Ising model on the ABC-stacked triangular lattice, with J₁, J₂, J₄ and Y

The infinite ABC-stacked triangular lattice consists of the integer points (x, y, z) with x − y ≡ z mod 3, with metric R² = x² + xy + y² + 4z². Each site has a spin σ = ±1, and H = Σ J σᵢσⱼ + Σ Y σᵢσⱼσₖσₗ, counting each pair once, with couplings labelled by symmetry class. Y acts on every image of the rhombus (2,−1,0), (0,0,0), (3,0,0), (1,1,0) (3 per site).

class | R² | example | pairs per site
1 | 3 | (0,0,0) to (1,1,0) | 3
2 | 5 | (0,0,0) to (1,0,1) | 3
4 | 9 | (0,0,0) to (3,0,0) | 3

Bound the ground-state energy per site, E₀, for (J₁, J₂, J₄, Y) = (3, 1, −2, 1), (5, 1, 1, 2), (20, −2, 3, 5) and (8, −2, −4, −1).

With spatial averages C = ⟨σᵢσⱼ⟩ and U = ⟨σᵢσⱼσₖσₗ⟩, the energy per site is E = 3J₁C₁ + 3J₂C₂ + 3J₄C₄ + 3YU. An inequality that holds in every state of a small cluster can be averaged over all the cluster's symmetry images. That makes it a linear constraint on these moments in any configuration, periodic or not. Below, a, b, c, … are the values on a cluster's sites, in order, and brackets give the classes of their pairs. Each step adds a constraint that the last optimum violates, and minimizes E again. The steps were picked from a wider search, with the final certificate known.

For (3, 1, −2, 1), E = 9C₁ + 3C₂ − 6C₄ + 3U. Term by term, E ≥ −21 at the moments (C₁, C₂, C₄, U) = (−1, −1, 1, −1).
On the equilateral triangle a (2,−1,0), b (0,0,0), c (1,1,0) [all pairs in class 1], ⟨(a+b+c)²⟩ = 3 + 6C₁ ≥ 1, as the sum is odd, so L₁ = 1 + 3C₁ ≥ 0. It was −2 at the last optimum; now linear programming gives E ≥ −15 at (−1/3, −1, 1, −1).
On the triangle a (0,0,0), b (1,1,0), c (1,0,1) [ab in class 1; ac, bc in 2], (a+b+c)² ≥ 1 gives L₂ = 1 + C₁ + 2C₂ ≥ 0. It was −4/3; now E ≥ −13 at (−1/3, −1/3, 1, −1).
On the rhombus a (2,−1,0), b (0,0,0), c (3,0,0), d (1,1,0), add these lines, whose means follow the arrows:
  −ad → −C₁
  −bc → −C₄
  abcd → U
Over 2⁴ states the least sum is −1, so L₃ = 1 − C₁ − C₄ + U ≥ 0. It was −2/3; now E ≥ −11 at (−1/3, −1/3, 1, −1/3).
On a (2,−1,0), b (0,0,0), c (3,0,0), d (1,1,0), e (1,0,1), f (0,2,1) [ab, ac, ad, bd, cd, ef in 1; ae, be, de, df in 2; bf, ce in a further class 3, with R² = 8; bc in 4; af, cf in a further class 5, with R² = 11], ⟨(a+2b−c+d+2e+f)²⟩ = 12 + 10C₁ + 18C₂ − 4C₄, so L₄ = 6 + 5C₁ + 9C₂ − 2C₄ ≥ 0. It was −2/3; now E ≥ −97/9 at (−1/3, −7/27, 1, −1/3).
On a (0,0,0), b (1,1,0), c (−1,2,0), d (0,3,0), e (1,0,1), f (0,2,1), add:
  2ef + ab + ac + bc + bd + cd → 7C₁
  4df + 2(ae + be + bf + cf) → 12C₂
  −3ad → −3C₄
  2ce − 2af → 0, in class 3
  abcd → U
Over 2⁶ states the least sum is −7, so L₅ = 7 + 7C₁ + 12C₂ − 3C₄ + U ≥ 0. It was −16/9; now E ≥ −31/3 at (−1/3, −1/9, 1, −1/3).
The certificate is E + 31/3 = (10/3)L₁ + (11/4)L₃ + (1/4)L₅ + (5/2)(1 − C₄), in which no term is negative. From above, a search of periodic cells suggests σ = −1 only where 2x + z ≡ 0, 1, 3 mod 6 (6-site cell). Per cell 12 of 18, 10 of 18 and 0 of 18 pairs are antiparallel, which matches the optimum, so E₀ = −31/3.
Relative to the ordering energy (a uniformly random configuration’s energy minus this one’s), 31/3, the gap went 103%, 45%, 26%, 6.5%, 4.3%, 0, and dropping one constraint reopens it to 65% (L₁), 18% (L₃) or 4.3% (L₅). For general couplings the multipliers are (3J₁ − 2J₂ + 3Y)/3 on L₁, (12Y − J₂)/4 on L₃, J₂/4 on L₅ and (−J₂ − 6J₄ − 6Y)/2 on (1 − C₄). Varying Y alone, the proof holds for 1/12 ≤ Y ≤ 11/6.

For (5, 1, 1, 2), E = 15C₁ + 3C₂ + 3C₄ + 6U. With L₁ to L₅, E ≥ −15 at (−1/3, −1/3, −1, −1).
On (0,0,0), (3,0,0), (0,3,0) [all pairs in class 4], (a+b+c)² ≥ 1 gives L₆ = 1 + 3C₄ ≥ 0. It was −2; now E ≥ −13 at (−1/3, −1/3, −1/3, −1).
On the rhombus a (2,−1,0), b (0,0,0), c (3,0,0), d (1,1,0) [ab, ac, ad, bd, cd in 1; bc in 4; abcd in U], ⟨(1−a)(1−b)(1−c)(1−d) + (1+a)(1+b)(1+c)(1+d)⟩ = 2 + 10C₁ + 2C₄ + 2U, so L₇ = 1 + 5C₁ + C₄ + U ≥ 0. It was −2; now E ≥ −38/5 at (1/15, −8/15, −1/3, −1).
On the sites of L₇, ⟨(1−a)(1+b)(1+c)(1−d) + (1+a)(1−b)(1−c)(1+d)⟩ = 2 − 6C₁ + 2C₄ + 2U, so L₈ = 1 − 3C₁ + C₄ + U ≥ 0. It was −8/15; now E ≥ −15/2 at (0, −1/2, 0, −1).
On the sites of L₅, add:
  bc + bd + cd + ef → 4C₁
  2(bf + cf + df) + ae + be → 8C₂
  −ad → −C₄
  ce − af → 0, in class 3
  abcd → U
Over 2⁶ states the least sum is −4, so L₉ = 4 + 4C₁ + 8C₂ − C₄ + U ≥ 0. It was −1; now E ≥ −57/8 at (0, −3/8, 0, −1).
On a (2,−1,0), b (0,0,0), c (1,1,0), d (−1,2,0), e (0,3,0), f (1,0,1), g (0,2,1), add:
  2fg + ab + ac + ce + de → 6C₁
  2(af + bf + cf + cg + dg + eg) → 12C₂
  −(ad + be) → −2C₄
  abcd + bcde → 2U
Over 2⁷ states the least sum is −6, so L₁₀ = 3 + 3C₁ + 6C₂ − C₄ + U ≥ 0. It was −1/4; now E ≥ −7 at (0, −1/3, 0, −1).
The certificate is E + 7 = 3L₇ + (1/2)L₈ + (1/2)L₁₀ + 2(1 + U). Take σ = −1 only at (0,0,0), (3,0,0), (1,0,1), (0,1,2), with periods (4,−2,0), (2,2,0), (2,0,2) (8-site cell). Per cell 12 of 24, 16 of 24 and 12 of 24 pairs are antiparallel, which matches the optimum, so E₀ = −7.
Relative to the ordering energy, 7, the gap went 114%, 86%, 8.6%, 7.1%, 1.8%, 0, and dropping one constraint reopens it to 81% (L₇), 3.8% (L₈) or 1.8% (L₁₀). The simpler choice of σ = +1 only at (0,0,0), with periods (1,0,1), (3,−2,−1), (1,2,−1) (4-site cell) has moments (0, 1/3, 0, −1), so the certificate's nonzero term is L₁₀ = 4, and it lies (1/2)·4 = 2 above the lower bound.

For (20, −2, 3, 5), E = 60C₁ − 6C₂ + 9C₄ + 15U. With L₁ to L₁₀, E ≥ −22 at (−1/3, 1, 1, −1/3).
On the sites of L₂, (a+b−c)² ≥ 1 gives L₁₁ = 1 + C₁ − 2C₂ ≥ 0. It was −4/3; now E ≥ −18 at (−1/3, 1/3, 1, −1/3).
On the sites of L₅, add:
  bc + bd + cd + ef → 4C₁
  −(ae + be) − 2(bf + cf + df) → −8C₂
  −ad → −C₄
  af − ce → 0, in class 3
  abcd → U
Over 2⁶ states the least sum is −4, so L₁₂ = 4 + 4C₁ − 8C₂ − C₄ + U ≥ 0. It was −4/3; now E ≥ −69/4 at (0, 3/8, 0, −1).
On the sites of L₁₀, add:
  2fg + ab + ac + ce + de → 6C₁
  −2(af + bf + cf + cg + dg + eg) → −12C₂
  −(ad + be) → −2C₄
  abcd + bcde → 2U
Over 2⁷ states the least sum is −6, so L₁₃ = 3 + 3C₁ − 6C₂ − C₄ + U ≥ 0. It was −1/4; now E ≥ −17 at (0, 1/3, 0, −1).
The certificate is E + 17 = (7/4)L₃ + (47/4)L₇ + L₁₃ + (1/2)(1 + U). Take σ = +1 only at (0,0,0), with periods (1,0,1), (3,−2,−1), (1,2,−1) (4-site cell). Per cell 6 of 12, 4 of 12 and 6 of 12 pairs are antiparallel, which matches the optimum, so E₀ = −17.
Relative to the ordering energy, 17, the gap went 29%, 5.9%, 1.5%, 0, and dropping one constraint reopens it to 8.2% (L₃), 131% (L₇) or 1.5% (L₁₃). As C₂ = 1/3 + (1/3)L₃ + (1/6)L₇ − (1/6)L₁₃ − (1/3)(1 + U), any configuration within ε of E₀ has 1/3 − (2/3)ε ≤ C₂ ≤ 1/3 + (4/21)ε.

For (8, −2, −4, −1), E = 24C₁ − 6C₂ − 12C₄ − 3U. With L₁ to L₁₃, E ≥ −25 at (−1/3, 1/3, 1, 1).
On the sites of L₃, add:
  ad → C₁
  −bc → −C₄
  −abcd → −U
Over 2⁴ states the least sum is −1, so L₁₄ = 1 + C₁ − C₄ − U ≥ 0. It was −4/3; now E ≥ −59/3 at (−1/3, 1/9, 1, −1/3).
The certificate is E + 59/3 = (17/3)L₁ + L₁₃ + 4L₁₄ + 7(1 − C₄). Take σ = +1 only where y ≡ 0 mod 3 (3-site cell). Per cell 6 of 9, 4 of 9 and 0 of 9 pairs are antiparallel, which matches the optimum, so E₀ = −59/3.
Relative to the ordering energy, 59/3, the gap went 27%, 0, and dropping one constraint reopens it to 1.7% (L₁₃) or 27% (L₁₄). Dropping just L₁ costs nothing. For general couplings the multipliers are (3J₁ + 2J₂ + 3Y)/3 on L₁, −J₂/2 on L₁₃, (−J₂ − 6Y)/2 on L₁₄ and J₂ − 3J₄ + 3Y on (1 − C₄). Varying J₄ alone, the proof holds for J₄ ≤ −5/3. Above −5/3 the structure is beaten by σ = −1 only where y ≡ 0, 1 mod 4 (4-site cell), with moments (−1/3, 1/3, 1/3, 1/3).

The searches whose results were kept took 1 s.